LiH₃⁵⁺ as a rhombus, lowest π state: a lower bound from the local energy of a combination of Slater functions

An electron moves around these fixed nuclei, with positions (x, y, z) in bohr:
  1: charge 3 at (0.21, 0, 0)
  2: charge 1 at (−2.93, 0, 0)
  3: charge 1 at (−1.36, 0.9, 0)
  4: charge 1 at (−1.36, −0.9, 0)
E is the lowest level that is odd in z. In atomic units, without the constant repulsion between the nuclei, H = −∇²/2 + V, where V is the sum over the nuclei of −(charge)/(distance from the nucleus). The lowest such state is χ = z times a positive function, as it has no nodes beyond those that its symmetry forces. Since ∇²χ = 0, ∇²(χf) = χΔf, where Δf = ∇²f + 2∇χ·∇f/χ.
A variational calculation with many Gaussians gives E ≈ −2.4523 (computed). The task is to prove a lower bound without a basis set.

Terms that are alike share a coefficient, and are written as sums:
  Σ is over all the nuclei
  Σ_A is over nucleus 1
  Σ_B is over nucleus 2
  Σ_C is over nuclei 3 and 4
  Σ_K is over the pairs (1, 3) and (1, 4), 1.8 apart
  Σ_L is over the pairs (2, 3) and (2, 4), 1.8 apart
  Σ_M is over the pair (3, 4), 1.8 apart
  Σ_T is over the triple (1, 3, 4)
Inside a sum, a, b and d are the electron's distances from the first, second and third nucleus. So |∇a| = 1 and Δa = 4/a, and c = ∇a·∇b is the cosine of the angle between the directions to the two nuclei. Also r² = x² + y² + z².

For a positive function P, which may have cusps but no kink across a surface, the local energy of φ = χP is
  W = Hφ/φ = V − ΔP/(2P).
For any state ψ of this symmetry, integration by parts gives ⟨ψ|H − W|ψ⟩ = ∫|∇ψ − ψ∇φ/φ|²/2 ≥ 0, so E ≥ inf W (Barta's inequality). If P is a linear combination of fixed functions, W ≥ a given bound is one linear constraint on the coefficients for each point, so the best bound comes from linear programs, and needs no integrals. Only a few constraints are active. Adding a multiple of f to P changes W at the rate ((V − W)f − Δf/2)/P. The sum of these rates, weighted by the active constraints' Lagrange multipliers, is the rate at which the best bound starts to change, so it gives the coefficient's sign. The exception is an f that outgrows P far away, as a negative coefficient would then make P negative. Limits are for ε → 0⁺. Where W diverges, the constraint is that its leading coefficient is not negative, and the rates are those of that coefficient. The rates use the printed coefficients. Multipliers and optimized values are only computed. The multipliers add up to 1, apart from those where W diverges, and negligible ones are left out. “Proved” means that P > 0 and W ≥ the bound were verified for all configurations by interval arithmetic on boxes, with 1/r as a coordinate far away, and with each pole bounded through its coefficient. Proved bounds are rounded down, and the gaps and their percentages come from the bounds and E as printed.

Far away, W tends to −k²/2 if P falls off as exp(−kr), so the bound can only approach E if k ≤ √(−2E) ≈ 2.21. Start with equal orbitals on all the nuclei, P = Σ(exp(−1.8a)). At a nucleus, W has a pole with coefficient 3.6/P minus the charge. For one nucleus of each kind:
  nucleus 1: P ≈ 1.080, coefficient 0.333
  nucleus 2: P ≈ 1.080, coefficient 2.333
  nucleus 3: P ≈ 1.116, coefficient 2.226
No pole is negative, and E ≥ −3.81 is proved, which leaves a gap of 1.4 to the computed E. W is lowest at (−0.5, 0, 0), 0.71 from nucleus 1, which is constraint (1).

Each new term comes from a scan of simple ones, with exponents and constants sized from the variational calculation. Every candidate in turn is added, with all the coefficients roughly optimized, and is set aside if that fails or makes them very large. One of the rest is picked by how close its bound comes to the computed E, with a penalty for a long formula. The other candidates shown are sampled afterwards, favouring those that gain, but leaving out any that beat it or nearly tie. Pairs of the candidates shown are tried too, though some may be skipped. A pair is kept only if it looks clearly better than those tried that include the term picked and have no tiny coefficient. The search also tries dropping a term that it added earlier. These tries are reported only when they are adopted.

Round 1. About 110 candidates are tried for a term βf, including these:
  f = Σ_K(exp(−0.9a − 0.9b)), Δf = Σ_K((−3.6/a − 3.6/b + 1.62(1 + c)) exp(−0.9a − 0.9b)).
  f = Σ_B(a exp(−1.8a)), Δf = Σ_B((4/a − 10.8 + 3.24a) exp(−1.8a)). It outgrows P far away, so β ≥ 0.
  f = Σ_K(exp(−0.9a − 0.9b)/(a + b)), Δf = Σ_K((−3.6/(a(a + b)) − 3.6/(b(a + b)) + 1.62(1 + c)/(a + b) − 4/(a(a + b)²) − 4/(b(a + b)²) + 3.6(1 + c)/(a + b)² + 4(1 + c)/(a + b)³) exp(−0.9a − 0.9b)).
  f = Σ_K(ab exp(−3a − 3b)), Δf = Σ_K((4a/b + 4b/a − 6a(3 + c) − 6b(3 + c) + 2c + 18ab(1 + c)) exp(−3a − 3b)).
  f = Σ_L(exp(−1.8a)/(3 + b)), Δf = Σ_L((−7.2/(a(3 + b)) + 3.24/(3 + b) − 4/(b(3 + b)²) + 3.6c/(3 + b)² + 2/(3 + b)³) exp(−1.8a)).
  f = Σ_K((a + b)² exp(−0.9a − 0.9b)), Δf = Σ_K((8(a + b)/a − 3.6(a + b)²/a + 8(a + b)/b − 3.6(a + b)²/b + 4(1 + c) − 7.2(1 + c)(a + b) + 1.62(1 + c)(a + b)²) exp(−0.9a − 0.9b)). It outgrows P far away, so β ≥ 0.
With all the coefficients optimized again:
  f | rate at (1) | best β | bound
  Σ_K(exp(−0.9a − 0.9b)) | 0.88 | 0.71 | −3.46
  Σ_B(a exp(−1.8a)) | −0.13 | no gain (meaning under about 1% of what is left to gain)
  Σ_K(exp(−0.9a − 0.9b)/(a + b)) | 1.1 | 3.8 | −2.88
  Σ_K(ab exp(−3a − 3b)) | 0.056 | 11 | −3.29
  Σ_L(exp(−1.8a)/(3 + b)) | −0.030 | −2.0 | −3.74
  Σ_K((a + b)² exp(−0.9a − 0.9b)) | −7.4 | no gain
Keep Σ_K(exp(−0.9a − 0.9b)/(a + b)), so that P = Σ(exp(−1.8a)) + β Σ_K(exp(−0.9a − 0.9b)/(a + b)).
With β = 3.8, E ≥ −2.88 is proved, which leaves a gap of 0.43.
At the optimum, the active constraint is:
  (1) (0.1, 0, 0.9), 0.91 from nucleus 1: multiplier 1

Round 2. About 110 candidates are tried for a term γf, including these:
  f = Σ_K((a − b)² exp(−0.9a − 0.9b)), Δf = Σ_K((8(a − b)/a − 3.6(a − b)²/a − 8(a − b)/b − 3.6(a − b)²/b + 4(1 − c) + 1.62(1 + c)(a − b)²) exp(−0.9a − 0.9b)).
  f = y² exp(−3√(2 + r²)), Δf = (2 + 9r²y²/(2 + r²) + 3r²y²/((2 + r²)√(2 + r²)) − 27y²/√(2 + r²)) exp(−3√(2 + r²)).
  f = Σ_L(exp(−1.44a − 0.36b)), Δf = Σ_L((−5.76/a − 1.44/b + 0.1296(17 + 8c)) exp(−1.44a − 0.36b)).
  f = Σ_T(abd exp(−0.6a − 0.6b − 0.6d)). It outgrows P far away, so γ ≥ 0.
  f = Σ_K(exp(−1.44a − 0.36b)), Δf = Σ_K((−5.76/a − 1.44/b + 0.1296(17 + 8c)) exp(−1.44a − 0.36b)).
With all the coefficients optimized again:
  f | rate at (1) | best γ | bound
  Σ_K((a − b)² exp(−0.9a − 0.9b)) | 0.39 | 0.073 | −2.87
  y² exp(−3√(2 + r²)) | −0.014 | −2.8 | −2.84
  Σ_L(exp(−1.44a − 0.36b)) | −0.046 | −0.26 | −2.86
  Σ_T(abd exp(−0.6a − 0.6b − 0.6d)) | −0.81 | no gain
  Σ_K(exp(−1.44a − 0.36b)) | 0.27 | 0.87 | −2.79
Keep Σ_K(exp(−1.44a − 0.36b)), so that P = Σ(exp(−1.8a)) + β Σ_K(exp(−0.9a − 0.9b)/(a + b)) + γ Σ_K(exp(−1.44a − 0.36b)).
With γ = 0.9 and β = 3, E ≥ −2.8 is proved, which leaves a gap of 0.35.
At the optimum, the active constraints are:
  (1) (−1.1, 0, 1), 1.4 from nuclei 3 and 4: multiplier 0.9
  (2) (0.5, 0, 0), 0.29 from nucleus 1: multiplier 0.1

Round 3. About 110 candidates are tried for a term δf, including these:
  f = Σ_L(a exp(−1.8b)), Δf = Σ_L((4/a − 7.2a/b + 3.24a − 3.6c) exp(−1.8b)). It outgrows P far away, so δ ≥ 0.
  f = Σ_M((a − b)² exp(−0.9a − 0.9b)), Δf = Σ_M((8(a − b)/a − 3.6(a − b)²/a − 8(a − b)/b − 3.6(a − b)²/b + 4(1 − c) + 1.62(1 + c)(a − b)²) exp(−0.9a − 0.9b)).
  f = y² exp(−3√(5 + r²)), Δf = (2 + 9r²y²/(5 + r²) + 3r²y²/((5 + r²)√(5 + r²)) − 27y²/√(5 + r²)) exp(−3√(5 + r²)).
  f = Σ_A(a exp(−3a)), Δf = Σ_A((4/a − 18 + 9a) exp(−3a)).
  f = Σ_C(a² exp(−6a)), Δf = Σ_C((10 − 48a + 36a²) exp(−6a)).
  f = Σ_K((a² − b²) exp(−3a)), Δf = Σ_K((−24a + 12b²/a + 9a² − 9b² + 12bc) exp(−3a)).
With all the coefficients optimized again:
  f | rates at (1), (2) | weighted sum | best δ | bound
  Σ_L(a exp(−1.8b)) | 0.018, −0.93 | −0.077 | no gain
  Σ_M((a − b)² exp(−0.9a − 0.9b)) | −0.31, −0.012 | −0.28 | −1.0 | −2.62
  y² exp(−3√(5 + r²)) | −0.00066, −0.00068 | −0.00066 | −34 | −2.77
  Σ_A(a exp(−3a)) | −0.018, −0.49 | −0.065 | −0.40 | −2.78
  Σ_C(a² exp(−6a)) | −0.0087, −0.00038 | −0.0079 | −10 | −2.75
  Σ_K((a² − b²) exp(−3a)) | 0.18, −22 | −2.0 | −0.0070 | −2.78
Keep Σ_M((a − b)² exp(−0.9a − 0.9b)), so that P = Σ(exp(−1.8a)) + β Σ_K(exp(−0.9a − 0.9b)/(a + b)) + γ Σ_K(exp(−1.44a − 0.36b)) + δ Σ_M((a − b)² exp(−0.9a − 0.9b)).
With δ = −1, γ = 1.9 and β = 1.2, E ≥ −2.619 is proved, which leaves a gap of 0.17.
At the optimum, the active constraints are:
  (1) (−0.5, 0, 0.9), 1.1 from nucleus 1: multiplier 0.67
  (2) (−1.1, 1, 1), 1.0 from nucleus 3: multiplier 0.19
  (3) (0.4, 0, 0), 0.19 from nucleus 1: multiplier 0.14

Round 4. So far k = 1.8. Try other values in P = Σ(exp(−ka)) + β Σ_K(exp(−0.5ka − 0.5kb)/(a + b)) + γ Σ_K(exp(−0.8ka − 0.2kb)) + δ Σ_M((a − b)² exp(−0.5ka − 0.5kb)), optimizing the coefficients for each:
  k = 1.5: −4.036
  k = 1.7: −2.914
  k = 1.8: −2.615
  k = 1.9: −2.626
  k = 2: −2.680
  k = 2.2: −2.824
So k stays at 1.8.

Round 5. About 110 candidates are tried for a term ηf, including these:
  f = x exp(−1.8√(5 + r²))/(5 + r²), Δf = (−12.6x/((5 + r²)√(5 + r²)) − 14x/(5 + r²)² + 3.24r²x/(5 + r²)² + 9r²x/((5 + r²)²√(5 + r²)) + 8r²x/(5 + r²)³) exp(−1.8√(5 + r²)).
  f = Σ_M((a − b) exp(−1.8a) + (b − a) exp(−1.8b)), Δf = Σ_M((4/a − 4/b − 10.8 + 7.2b/a + 3.24a − 3.24b + 3.6c) exp(−1.8a) + (−4/a + 4/b − 10.8 + 7.2a/b − 3.24a + 3.24b + 3.6c) exp(−1.8b)).
  f = Σ_L(exp(−0.36a − 1.44b)), Δf = Σ_L((−1.44/a − 5.76/b + 0.1296(17 + 8c)) exp(−0.36a − 1.44b)).
  f = x exp(−3√(5 + r²)), Δf = (9r²x/(5 + r²) + 3r²x/((5 + r²)√(5 + r²)) − 21x/√(5 + r²)) exp(−3√(5 + r²)).
  f = Σ_C(a exp(−1.8a)), Δf = Σ_C((4/a − 10.8 + 3.24a) exp(−1.8a)). It outgrows P far away, so η ≥ 0.
  f = Σ_B(a exp(−1.8a)). It outgrows P far away, so η ≥ 0.
With all the coefficients optimized again:
  f | rates at (1), (2), (3) | weighted sum | best η | bound
  x exp(−1.8√(5 + r²))/(5 + r²) | −0.0017, −0.0019, −0.0058 | −0.0023 | −36 | −2.556
  Σ_M((a − b) exp(−1.8a) + (b − a) exp(−1.8b)) | 0.204, −0.606, 0.0181 | 0.024 | no gain
  Σ_L(exp(−0.36a − 1.44b)) | −0.11, 0.22, −0.21 | −0.061 | −0.073 | −2.612
  x exp(−3√(5 + r²)) | −0.00069, −0.00057, −0.0019 | −0.00084 | −110 | −2.550
  Σ_C(a exp(−1.8a)) | −0.16, 0.41, −0.67 | −0.12 | no gain
  Σ_B(a exp(−1.8a)) | −0.049, −0.051, −0.052 | −0.050 | no gain
Keep x exp(−3√(5 + r²)), so that P = Σ(exp(−1.8a)) + β Σ_K(exp(−0.9a − 0.9b)/(a + b)) + γ Σ_K(exp(−1.44a − 0.36b)) + δ Σ_M((a − b)² exp(−0.9a − 0.9b)) + ηx exp(−3√(5 + r²)).
With η = −110, δ = −0.85, γ = 2.6 and β = 1.3, E ≥ −2.553 is proved, which leaves a gap of 0.10.

In all, P = Σ(exp(−1.8a)) + 1.3 Σ_K(exp(−0.9a − 0.9b)/(a + b)) + 2.6 Σ_K(exp(−1.44a − 0.36b)) − 0.85 Σ_M((a − b)² exp(−0.9a − 0.9b)) − 110x exp(−3√(5 + r²))
gives E ≥ −2.553. The gap is 4.1% of the binding energy, −E.